Moment hierarchy for the spin-1/2 XYZ model on a 1/3-depleted body-centred cubic lattice, J = (1, 1, 0.5), η = 0.5, Δ = 0.2

Spins 1/2 with Pauli matrices X, Y, Z sit on an infinite body-centred cubic lattice with 1/3 of its sites removed. Its 3D cell has four sites (A1, A2, B1, B2), and B2(0,1,0) is B2 shifted by (0,1,0) cells. Each cell's ten bonds form three symmetry classes:
class 1, J₁ = 1: A1–B2, A1–B2(0,1,0), A2–B1, A2–B1(0,−1,0) (making chains)
class 2, J₂ = 1: A1–A2(0,0,−1), A1–A2(0,1,−1) (making chains)
class 3, J₃ = 0.5: A1–B1, A1–B1(1,0,0), A2–B2, A2–B2(−1,0,0) (making chains)
H = Σ J (XᵢXⱼ + η YᵢYⱼ + Δ ZᵢZⱼ) counts each bond once, with η = 0.5 and Δ = 0.2. Bound the ground-state energy per site, e.

Bounds and proved ranges are rounded outwards (lower ends down, upper ends up). Gaps and percentages come from the printed numbers.

Let x₁, x₂, x₃ be the means of ⟨XX⟩ over each class, y₁, y₂, y₃ those of ⟨YY⟩ over each class and z₁, z₂, z₃ those of ⟨ZZ⟩ over each class. Then e = x₁ + 0.5 x₂ + 0.5 x₃ + 0.5 y₁ + 0.25 y₂ + 0.25 y₃ + 0.2 z₁ + 0.1 z₂ + 0.1 z₃. One bond splits into blocks with ZZ = −1 and 1, with levels −1.7, 1.3, −0.3, 0.7 in classes 1 and 2; −0.85, 0.65, −0.15, 0.35 in class 3. Term by term, e ≥ −(3/2) × 1.7 − 0.85 = −3.4000.

Any state bounds e from above. These repeat a unit along the given cell vectors, perhaps with commuting or disjoint gates on top, so that interval arithmetic can evaluate them on the infinite lattice.
optimized unit | repeated by | e ≤
eight unentangled spins | (1,0,2) (1,0,0) (0,1,0) | −2 + 10⁻⁶
eight spins with 20 commuting gates exp(−iθSᶻSᶻ), one a bond, in local axes | (1,0,2) (1,0,0) (0,1,0) | −2.0636
one 16-site cluster | (1,1,0) (1,−1,0) (0,0,2) | −2.0443
one 16-site cluster joined by four 4-site gates | (1,1,0) (1,0,2) (1,−1,0) | −2.0601

The matrix ⟨P†Q⟩ over any list of operators is positive semidefinite in every state. A ground state averaged over symmetries keeps its energy, so entries can be equated under translations and 8 point operations, and many vanish or coincide by spin symmetries and time reversal. Optimizing over the remaining entries, or moments, is a semidefinite program, whose dual certificate is verified in interval arithmetic. Lists are centred on A1 and B1, with 1 included, and reach is the sum of an operator's sites' distances from the centre, in bonds. For example, with A1, B2, A2(0,0,−1), B1 as sites 0 to 3, the matrix's real part includes
P \ Q | X₀ | X₁ | X₂ | iZ₀Y₂ | iZ₀Y₃
X₀ | 1 | x₁ | x₂ | y₂ | y₃
X₁ | x₁ | 1 | ⟨X₁X₂⟩ | 0 | 0
X₂ | x₂ | ⟨X₁X₂⟩ | 1 | −z₂ | 0
iZ₀Y₂ | y₂ | 0 | −z₂ | 1 | ⟨Y₂Y₃⟩
iZ₀Y₃ | y₃ | 0 | 0 | ⟨Y₂Y₃⟩ | 1

rung | operators added (how many at each centre) | moments | e ≥ | relative gap to −2.0636 | seconds
1 | X, Y, Z to reach 1 (21+15); H's own bond strings to reach 1 (18+12) | 36 | −2.1168 | 2.6% | <0.1
2 | X, Y, Z to reach 3 (156+162); H's own bond strings to reach 3 (84+72) | 1098 | −2.1168 | 2.6% | 1
3 | other Pauli strings on bonds to reach 1 (36+24) | 1098 | −2.0751 | 0.56% | 0.9
4 | X, Y, Z to reach 5 (579+555); other Pauli strings on bonds to reach 3 (168+144) | 3096 | −2.0719 | 0.40% | 18

Starting from rung 3's −2.0751, each group of operators is either dropped or extended by one shell, and the extensions' gains were used to choose rung 4:
operators | e ≥ if dropped | next reach (how many) | moments | e ≥ if extended
X, Y, Z | −2.1168 | 4 (327+309) | 1506 | −2.0732
H's own bond strings | −2.0751 | 5 (246+234) | 3180 | −2.0751
other Pauli strings on bonds | −2.1168 | 3 (168+144) | 2049 | −2.0732

Rung 4 raises the −3.4000 found by hand to −2.0719, with a separate certificate that isn't printed. So −2.0719 ≤ e ≤ −2.0636, which is 0.0636 to 0.0719 below the unentangled state's −2. Diagonalizing 16 sites with periods (1,1,0) (1,0,2) (1,−1,0) gives an uncertified −2.0670. Minimizing and maximizing a mean under rung 3 and e ≤ −2.0636 bounds it too.
symmetry-averaged mean | rung 4, uncertified | best trial state | proved range
x₁ | −0.970 | −0.975 | −0.990 to −0.932
x₂ | −0.955 | −0.962 | −0.984 to −0.900
x₃ | −0.955 | −0.965 | not run
y₁ | −0.134 | −0.113 | not run
y₂ | −0.097 | −0.084 | not run
y₃ | −0.061 | −0.048 | not run
z₁ | −0.128 | −0.113 | not run
z₂ | −0.091 | −0.084 | not run
z₃ | −0.056 | −0.048 | −0.123 to 0.006
XX on A1–B1(0,0,−1) (2 steps) | 0.954 | not run | 0.891 to 0.984
XX on A1–A2 (2 steps) | 0.942 | not run | 0.867 to 0.980
XX on A1–A1(0,0,1) (3 steps) | −0.940 | not run | −0.980 to −0.854
XX on A1–B1(0,1,0) (3 steps) | −0.949 | not run | not run
XX on A1–B1(1,0,−1) (4 steps) | 0.948 | not run | not run

At other values of Δ, rung 3 and a state with commuting gates, its repeating unit and angles chosen afresh for each row, give these bounds, beside some of the rung's uncertified means:
Δ | e ≥ | e ≤ | relative gap | z₁ | z₂ | z₃ | XX on A1–B1(0,0,−1)
−0.4 | −2.0018 | −2.0013 | 0.025% | −0.02 | −0.01 | −0.01 | 1.00
−0.2 | −2.0148 | −2.0118 | 0.15% | −0.06 | −0.04 | −0.03 | 0.99
0 | −2.0392 | −2.0327 | 0.32% | −0.10 | −0.07 | −0.04 | 0.97
0.4 | −2.1235 | −2.1039 | 0.93% | −0.18 | −0.12 | −0.08 | 0.92
0.6 | −2.1873 | −2.1530 | 1.6% | −0.23 | −0.16 | −0.12 | 0.87
1 | −2.4289 | −2.2746 | 6.8% | −0.59 | −0.52 | −0.49 | 0.48